Raising a 2-RDM bound without knowing the answer: 5 electrons in 6 orbitals of MgC⁻ at 2.65 Å

MgC⁻, with its nuclei 2.65 Å apart along z. We keep 5 electrons in 6 localized ROHF/cc-pVDZ orbitals of the quartet, and freeze the other 14. Filled in the mean field: 1 = s(Mg). Half filled: 2 = pz(C), 3 = px(C), 4 = py(C). Empty: 5 = px(Mg), 6 = py(Mg).

H = Σ h_pq E_pq + ½ Σ (pq|rs)(E_pq E_rs − δ_qr E_ps), where E_pq = a_p†a_q + b_p†b_q, and a and b annihilate up and down electrons. Our bounds are for this finite model, defined by these rounded integrals, with h_pq = h_qp, (pq|rs) = (qp|rs) = (rs|pq) and all others zero. All energies are in millihartree.
h11 = −818, h22 = −1299, h33 = −1294, h44 = −1294, h55 = −726, h66 = −726, h12 = 115, h35 = 89, h46 = 89
(11|11) = 267, (11|22) = 169, (11|33) = 158, (11|44) = 158, (11|55) = 242, (11|66) = 242, (22|22) = 478, (22|33) = 440, (22|44) = 440, (22|55) = 191, (22|66) = 191, (33|33) = 502, (33|44) = 452, (33|55) = 189, (33|66) = 183, (44|44) = 502, (44|55) = 183, (44|66) = 189, (55|55) = 251, (55|66) = 223, (66|66) = 251
(12|12) = 11, (13|13) = 2, (14|14) = 2, (15|15) = 52, (16|16) = 52, (23|23) = 25, (24|24) = 25, (25|25) = 4, (26|26) = 4, (34|34) = 25, (35|35) = 19, (36|36) = 2, (45|45) = 2, (46|46) = 19, (56|56) = 14
(11|12) = 9, (11|35) = 12, (11|46) = 12, (22|12) = −44, (22|35) = −55, (22|46) = −55, (33|12) = −40, (33|35) = −68, (33|46) = −59, (44|12) = −40, (44|35) = −59, (44|46) = −68, (55|12) = −1, (55|35) = 9, (55|46) = 5, (66|12) = −1, (66|35) = 5, (66|46) = 9
(12|35) = 6, (12|46) = 6, (13|15) = 8, (13|23) = −3, (14|16) = 8, (14|24) = −3, (15|23) = −2, (15|25) = 2, (16|24) = −2, (16|26) = 2, (23|25) = −4, (24|26) = −4, (34|36) = −5, (34|45) = −5, (34|56) = 3, (35|46) = 15, (36|45) = 2, (36|56) = 2, (45|56) = 2

We want a good lower bound on the energy E of the lowest quartet, and will compare with a trial state only at the end. The variational 2-RDM (two-electron reduced density matrix) lower bound, or bootstrap, is a semidefinite program. Its unknowns are the one- and two-body moments (expectation values), and it minimizes ⟨H⟩ under conditions that the true state meets. The moments that it finds, the minimizer, need not be those of any state. They can be taken real, and averaged over spin rotations and the changes of orbitals' signs that leave H unchanged. For an open shell, averaging over rotations makes the program smaller but the bound weaker. We start with the sum rules ⟨N⟩ = 5, ⟨E_pq N⟩ = 5⟨E_pq⟩ and ⟨S²⟩ = 15/4, and with ⟨O†O⟩ ≥ 0 for every O that removes two electrons (the P condition), adds two (Q) or moves one (G). At each step we try further conditions, going on to larger ones, up to a limit, if none gains much. We shortlist them by their results, and from that list keep the cheapest that gains at least nine tenths as much as the best.

For orbital 1, say, α1 = a1†a1, β1 = b1†b1, α1′ = 1 − α1, n1 = E11, m1 = 2 − n1, q1 = n1 − 1, S1 is its spin, and z1 and s1 project on zero and single occupation. Numbers are computed in floating point unless they are called proved. Proved bounds are rounded outwards. Unproved energies and gains can be off by 1 in their last digit, as we round them so that they add up. Working uses the printed numbers, an expectation value given without working uses the unrounded moments, and a 0 may be a small number rounded.

Step 1. P, Q and G give −3069.361. We show a few of the moments, rounded, in units of 10⁻⁴.
moment | meaning | minimizer
m1 | holes in s(Mg) | 1514
n5 | electrons in px(Mg) | 877
n6 | electrons in py(Mg) | 877
m1n5 | holes in s(Mg) times electrons in px(Mg) | 1614
m1n6 | holes in s(Mg) times electrons in py(Mg) | 1614
q3n5 | excess electrons in px(C) times electrons in px(Mg) | −382
S2·S3 | spin correlation of pz(C) and px(C) | 2459
S2·S4 | spin correlation of pz(C) and py(C) | 2459
S3·S4 | spin correlation of px(C) and py(C) | 2398
E51² | a pair from s(Mg) to px(Mg) | −3630
E61² | a pair from s(Mg) to py(Mg) | −3630
E53E64 | electrons from px(C) to px(Mg) and from py(C) to py(Mg) | −1515

Erdahl's T1 condition is ⟨O†O + OO†⟩ ≥ 0 for any sum O of products of three annihilators. The three-body terms cancel. T2 is like T1, but for products of a creator followed by two annihilators. The negative eigenvalues of the whole T1 matrix, over spin orbitals, add up to −3994 in those units, with most weight on products of the orbitals 156 (16%), 125 (8%), 126 (8%) and 335 (5%). Those of T2 add up to −21731, led by 1†12 (4%), 5†16 (3%), 6†15 (3%) and 5†35 (3%).

To find the numbered tests, we scan thousands of simple inequalities at the minimizer, and pick a few that it breaks, favouring short ones with a large estimated gain.

(1) The spin of pz(C) can couple to s(Mg) only while that holds one electron, and S1·S2 is −¾ in a singlet and ¼ in a triplet. So S1·S2 ≤ ¼ s1.
⟨¼ s1 − S1·S2⟩ = ¼(86) − 226 = −204.5, which is impossible.

(2) Let T = S1 + S3 + S5, the spin of s(Mg), px(C) and px(Mg), and R = S − T. They must couple to spin 3/2, so T·S = ½(S² + T² − R²) is 0 if T² = 0, and otherwise has these ranges: T² = ¾, −¾ to 5/4; T² = 2, −3/2 to 5/2; T² = 15/4, −9/4 to 15/4. So 1 + 2 T² − 2 T·S ≥ 0.
⟨T·R⟩ = ⟨S1·S2 + S1·S4 + S1·S6 + S2·S3 + S3·S4 + S3·S6 + S2·S5 + S4·S5 + S5·S6⟩ = 226 + 32 + 22 + 2459 + 2398 + 3 + 108 + 3 + 1 = 5252
With T·S = T² + T·R, ⟨1 + 2 T² − 2 T·S⟩ = ⟨1 − 2 T·R⟩ = 10000 − 2(5252) = −504, which is impossible.

(3) While pz(C) holds one electron, the other orbitals have spin 1 or 2, to make 3/2 in all. Then S2·S = ½(S² + S2² − (S − S2)²) is 5/4 or −¾. So S2·S ≤ (5/4) s2.
⟨S2·S⟩ = ⟨¾ s2 + S1·S2 + S2·S3 + S2·S4 + S2·S5 + S2·S6⟩ = ¾(9917) + 226 + 2459 + 2459 + 108 + 108 ≈ 12798
⟨(5/4) s2 − S2·S⟩ = (5/4)(9917) − 12798 ≈ −402, which is impossible.

Braces limit O to some orbitals. Three sets in braces give the orbitals for each of O's three factors. Doublet or quartet limits O to that spin.
A condition's cost is its number of Lagrange multipliers: one for an equation or inequality, and r(r + 1)/2 for each spin block with r rows, which makes 2034 for P, Q and G. Its least eigenvalue is that of its matrix at the current minimizer, in the moments' units, with a row for each distinct product of operators. Its gain is the rise in the bound when we add it and solve again.
To search for good orbitals for a type of condition, we estimate the gains of many choices, solve with up to three of the most promising, and list the best. Other candidates may just take the orbitals of a numbered test. In all we solve with 15 conditions, and list 8.
condition | cost | least eigenvalue | gain
(1) alone | 1 | – | 0.127
(3) for every choice of orbitals | 6 | – | 0.376
(2) for every choice of orbitals | 10 | – | 0.339
(1) for every choice of orbitals | 30 | – | 0.331
quartet T2 on {1,3,5} | 45 | −100 | 0.097
quartet T2 on {3,5,6}†{3,5,6}{4,5,6} | 171 | −131 | 0.507
T2 on {4,6}†{1,2}{3,5} | 172 | −135 | 0.620
T1 on {1,4,5,6} | 220 | −123 | 0.773
We keep T1 on {1,4,5,6}, and the bound rises to −3068.588.

Step 2. From here on we mostly pick moments that have changed a lot, or that a test below depends on.
moment | meaning | last minimizer | minimizer
n5 | electrons in px(Mg) | 877 | 884
S2·S6 | spin correlation of pz(C) and py(Mg) | 108 | 149
S3·S5 | spin correlation of px(C) and px(Mg) | −163 | −343
S4·S6 | spin correlation of py(C) and py(Mg) | −163 | −44
E53 | an electron from px(C) to px(Mg) | 699 | 762

The negative eigenvalues of T1 add up to −3631, led by 156 (11%), 126 (8%), 125 (6%) and 235 (6%). Those of T2 add up to −19300, led by 5†35 (4%), 1†12 (4%), 5†16 (3%) and 6†26 (2%).

(4) An odd number of electrons in px(C) leaves a net spin. With Y = q3 and T = S3 + 2 S5, Y + 2Tz is odd, so its square is at least 1, and averaging over rotations gives 3Y² + 4T² ≥ 3.
⟨Y²⟩ = ⟨1 − s3⟩ = 10000 − 9815 = 185
⟨T²⟩ = ⟨¾ s3 + 3 s5 + 4 S3·S5⟩ = ¾(9815) + 3(208) + 4(−343) ≈ 6613
⟨3Y² + 4T² − 3⟩ = 3(185) + 4(6613) − 30000 = −2993, which is impossible.

(5) W = S4·S6 − 3 S2·S6 vanishes unless py(Mg) has an unpaired electron. If only orbital 4 has one too, W ≥ −¾, and if only 2 has, W ≥ −¾. If both have, W is −½ in the quartet and ½ ± ½√13 in the doublets. So, rounding down, W ≥ −(11/8) s6.
⟨(11/8) s6 + S4·S6 − 3 S2·S6⟩ = (11/8)(95) + (−44) − 3(149) ≈ −360, which is impossible.

We can ask that a few orbitals have a positive reduced density matrix, with only the electron numbers and spins that the other orbitals can complete. Its higher moments are new unknowns, shared with any other condition on those orbitals. The stability condition is ⟨[O†, [H, O]]⟩ ≥ 0 for every combination O of the E_pq, which keeps N and S and so can't lower the energy. A density matrix has a row for each allowed state. Higher moments are chosen to make the least eigenvalue as large as possible, even where kept conditions share them.
We solve with 21 conditions, and list 11.
condition | cost | least eigenvalue | gain
density matrix of {3,5} | 14 | −35 | 0.189
(4) for every choice of orbitals | 30 | – | 0.104
density matrix of {1,2,3} | 76 | −33 | 0.702
density matrix of {2,4,6} | 76 | −22 | 0.288
(5) for every choice of orbitals | 120 | – | 0.197
T2 on {4,6}†{1,2}{3,5} | 172 | −111 | 0.397
T1 on {1,2,3,5} | 220 | −192 | 0.828
quartet T2 on {3,4,5,6} | 300 | −161 | 0.327
T2 on {3,5}†{4,6}{1,2,5} | 378 | −144 | 0.842
doublet T1 on {3,5}{1,2,3}{3,4,6} | 435 | −182 | 2.087
stability condition | 666 | – | 0.009
We keep doublet T1 on {3,5}{1,2,3}{3,4,6}, and the bound rises to −3066.501.

Step 3.
moment | meaning | last minimizer | minimizer
n5 | electrons in px(Mg) | 884 | 757
S2·S5 | spin correlation of pz(C) and px(Mg) | 75 | 116
S3·S5 | spin correlation of px(C) and px(Mg) | −343 | −155
S4·S6 | spin correlation of py(C) and py(Mg) | −44 | −164
E64 | an electron from py(C) to py(Mg) | 546 | 578

The negative eigenvalues of T1 add up to −1461, led by 126 (10%), 125 (10%), 335 (8%) and 122 (8%). Those of T2 add up to −10949, led by 6†46 (5%), 5†35 (4%), 1†12 (4%) and 6†26 (4%).

(6) W = S3·S5 − 3 S2·S5 vanishes unless px(Mg) has an unpaired electron. If only orbital 3 has one too, W ≥ −¾, and if only 2 has, W ≥ −¾. If both have, W is −½ in the quartet and ½ ± ½√13 in the doublets. So, rounding down, W ≥ −(11/8) s5.
⟨(11/8) s5 + S3·S5 − 3 S2·S5⟩ = (11/8)(100) + (−155) − 3(116) = −365.5, which is impossible.

We solve with 13 conditions, and list 7.
condition | cost | least eigenvalue | gain
(6) alone | 1 | – | 0.131
quartet T2 on {4,5,6} | 45 | −81 | 0.041
density matrices of all pairs | 210 | −77 | 0.704
T1 on {1,2,3,5} | 220 | −115 | 0.356
T2 on {1,3,5}†{1,2}{2,5} | 276 | −179 | 0.428
density matrices of {1,2,3}, {1,2,5}, {2,3,5} and {2,5,6} | 304 | −25 | 0.957
density matrix of {3,4,5,6} | 372 | −8.8 | 2.052
We keep the density matrix of {3,4,5,6}, and the bound rises to −3064.449.

Step 4.
moment | meaning | last minimizer | minimizer
m1 | holes in s(Mg) | 1417 | 1296
S1·S2 | spin correlation of s(Mg) and pz(C) | 137 | −80
S4·S6 | spin correlation of py(C) and py(Mg) | −164 | −22
E21n2 | an electron from s(Mg) to pz(C), times electrons in pz(C) | −438 | −379
E64E35 | electrons from py(C) to py(Mg) and from px(Mg) to px(C) | 431 | 92

The negative eigenvalues of T1 add up to −573, led by 116 (12%), 115 (12%), 126 (8%) and 125 (8%). Those of T2 add up to −3675, led by 6†26 (7%), 5†25 (7%), 1†12 (6%) and 1†22 (4%).

(7) This tests the amplitude for moving an electron from s(Mg) to pz(C) with the T2 operators u = b1†a1b2, v = b1†a2b2, w = b1†a3b3 and x = b1†a4b4, writing (u,v) for ⟨u†v + vu†⟩.
(u,u) = ⟨α1β1′β2 + α1′β1β2′⟩ = ⟨½ m1 − z1 − ⅔ S1·S2⟩ = ½(1296) − 579 − ⅔(−80) ≈ 122
(v,v) = ⟨β1′α2β2 + β1α2′β2′⟩ = ⟨½ − ½ q2 − ½ s2 + ½ m1q2⟩ = 5000 − ½(−19) − ½(9859) + ½(30) = 95
(w,w) = ⟨β1′α3β3 + β1α3′β3′⟩ = ⟨½ − ½ q3 − ½ s3 + ½ m1q3⟩ = 5000 − ½(−22) − ½(9911) + ½(−25) = 43
(x,x) = ⟨β1′α4β4 + β1α4′β4′⟩ = ⟨½ − ½ q4 − ½ s4 + ½ m1q4⟩ = 5000 − ½(−23) − ½(9911) + ½(−24) = 44
(u,v) = ⟨−a2†a1 + a2†a1β1′ + a2†a1β2⟩ = ⟨−½ E21 + ½ E21n2 + ½ E21m1⟩ = −½(−539) + ½(−379) + ½(130) = 145
(u,w) = ⟨a3†b3†b2a1⟩ = ⟨½ E31E32⟩ = ½(76) = 38
(u,x) = ⟨a4†b4†b2a1⟩ = ⟨½ E41E42⟩ = ½(77) = 38.5
(v,w) = ⟨a3†b3†b2a2⟩ = ⟨½ E32²⟩ = ½(−32) = −16
(v,x) = ⟨a4†b4†b2a2⟩ = ⟨½ E42²⟩ = ½(−31) = −15.5
(w,x) = ⟨a4†b4†b3a3⟩ = ⟨½ E43²⟩ = ½(7) = 3.5
For O = 2u − 2v − w − x, (O,O) = 4(122) + 4(95) + 43 + 44 − 8(145) − 4(38) − 4(38.5) + 4(−16) + 4(−15.5) + 2(3.5) = −630, which is impossible.

We solve with 15 conditions, and list 10.
condition | cost | least eigenvalue | gain
T2 on {6}†{1,6}{2,4} | 46 | −113 | 0.049
doublet T1 on {4,6}{1,2,4}{1,2,6} | 171 | −47 | 0.042
density matrix of {1,2,3,5} | 372 | −7.3 | 0.675
density matrix of {1,2,3,4} | 372 | −4.5 | 0.391
stability condition | 666 | – | 0.008
density matrices of {1,2,3,5} and {1,2,4,6} | 744 | −7.4 | 1.384
T1 on {1,2,3,5,6} | 875 | −56 | 0.200
quartet T2 on {1,2,3,5,6} | 1275 | −5.4 | 0.000
all of T1 | 2695 | −72 | 0.472
quartet T2 on {1,2,4,5,6}†{1,3,4,5,6}{2,3,4,5,6} | 2850 | −9.6 | 0.001
We keep the density matrices of {1,2,3,5} and {1,2,4,6}, and the bound rises to −3063.065.

Step 5.
moment | meaning | last minimizer | minimizer
S1·S2 | spin correlation of s(Mg) and pz(C) | −80 | 5
S2·S5 | spin correlation of pz(C) and px(Mg) | 102 | 8
S2·S6 | spin correlation of pz(C) and py(Mg) | 103 | 8
E12E53 | electrons from pz(C) to s(Mg) and from px(C) to px(Mg) | 83 | −9
E12E64 | electrons from pz(C) to s(Mg) and from py(C) to py(Mg) | 83 | −9

The negative eigenvalues of T1 add up to −29, led by 115 (40%), 116 (40%), 334 (6%) and 344 (6%). Those of T2 add up to −221, led by 5†35 (6%), 6†46 (6%), 5†34 (4%) and 6†34 (4%).

T2′ extends T2 by letting each of its two squares add its own single annihilators, on any of the same orbitals, to O.
We solve with 12 conditions, and list 9.
condition | cost | least eigenvalue | gain
density matrices of all pairs | 210 | 0.21 | 0.000
density matrix of {1,2,3,5} | 372 | 0 | 0.000
density matrix of {1,2,3,4} | 372 | −0.23 | 0.146
T1 on {1,3,4,5,6} | 875 | −6.2 | 0.034
doublet T1 | 2485 | −7.2 | 0.061
all of T1 | 2695 | −7.2 | 0.061
T2′ on {1,2,5,6}†{1,3,4,6}{2,3,5,6} | 9128 | −8.6 | 0.217
T2′ on {1,3,4,5,6} | 10455 | −8.8 | 0.147
T2′ on {1,2,4,5,6}†{1,2,3,4,5,6}{1,2,3,4,5,6} | 21378 | −18 | 0.495
The last addition has cut the gain of the density matrix of {1,2,3,5} from 0.675 to 0.000. We keep T2′ on {1,2,4,5,6}†{1,2,3,4,5,6}{1,2,3,4,5,6}, and the bound rises to −3062.570.

We stop here, as the conditions' gains have become small next to their total so far.

How much is still missing? The bound has risen by 6.791, while the sum of T2's negative eigenvalues, in units of 10⁻⁴, has gone from −21731 to −6. But that sum can't see what T2 itself misses, so a small one doesn't mean a small gap. To know, we need an upper bound.
A configuration lists the number of electrons in each orbital. The upper bound comes from a trial state, here the lowest quartet eigenvector, at −3062.241. Its main configurations, with their weights rounded down, are 211100 94.3%, 011120 2.4%, 011102 2.4%, 012110 0.15%, 011201 0.15%, 120110 0.11%. So the gap was 7.120 and is now 0.329, with 95% of it closed.

These five additions cost 23149. Leaving out each addition in turn would lose 0.000, 0.014, 0.051, 0.174 and 0.495. So T1 on {1,4,5,6} could now be dropped. For comparison, P, Q and G would leave 2.718 with all of T1 at a cost of 2695, or 0.461 with all of T2′ at a cost of 30201.

For the member of the multiplet with Sz = S, which S₊ annihilates, instead of the average over rotations, P, Q and G alone would cost 5772 and leave an energy gap of 0.301.

For the conditions that we kept, the Lagrange multipliers write H as a constant plus terms with nonnegative expectation values (a sum-of-squares certificate, too long to print). Rounding them and the trial state, checking in exact arithmetic and rounding the result outwards proves −3062.570 ≤ E ≤ −3062.241.
Evaluating the certificate in the trial state shows where the remaining gap is, rounded so as to add up: 0.005 in P, 0.018 in doublet T1 on {3,5}{1,2,3}{3,4,6}, 0.013 in the density matrix of {3,4,5,6}, 0.029 in the density matrices of {1,2,3,5} and {1,2,4,6} and 0.264 in T2′ on {1,2,4,5,6}†{1,2,3,4,5,6}{1,2,3,4,5,6}. The other conditions have under 0.001 each.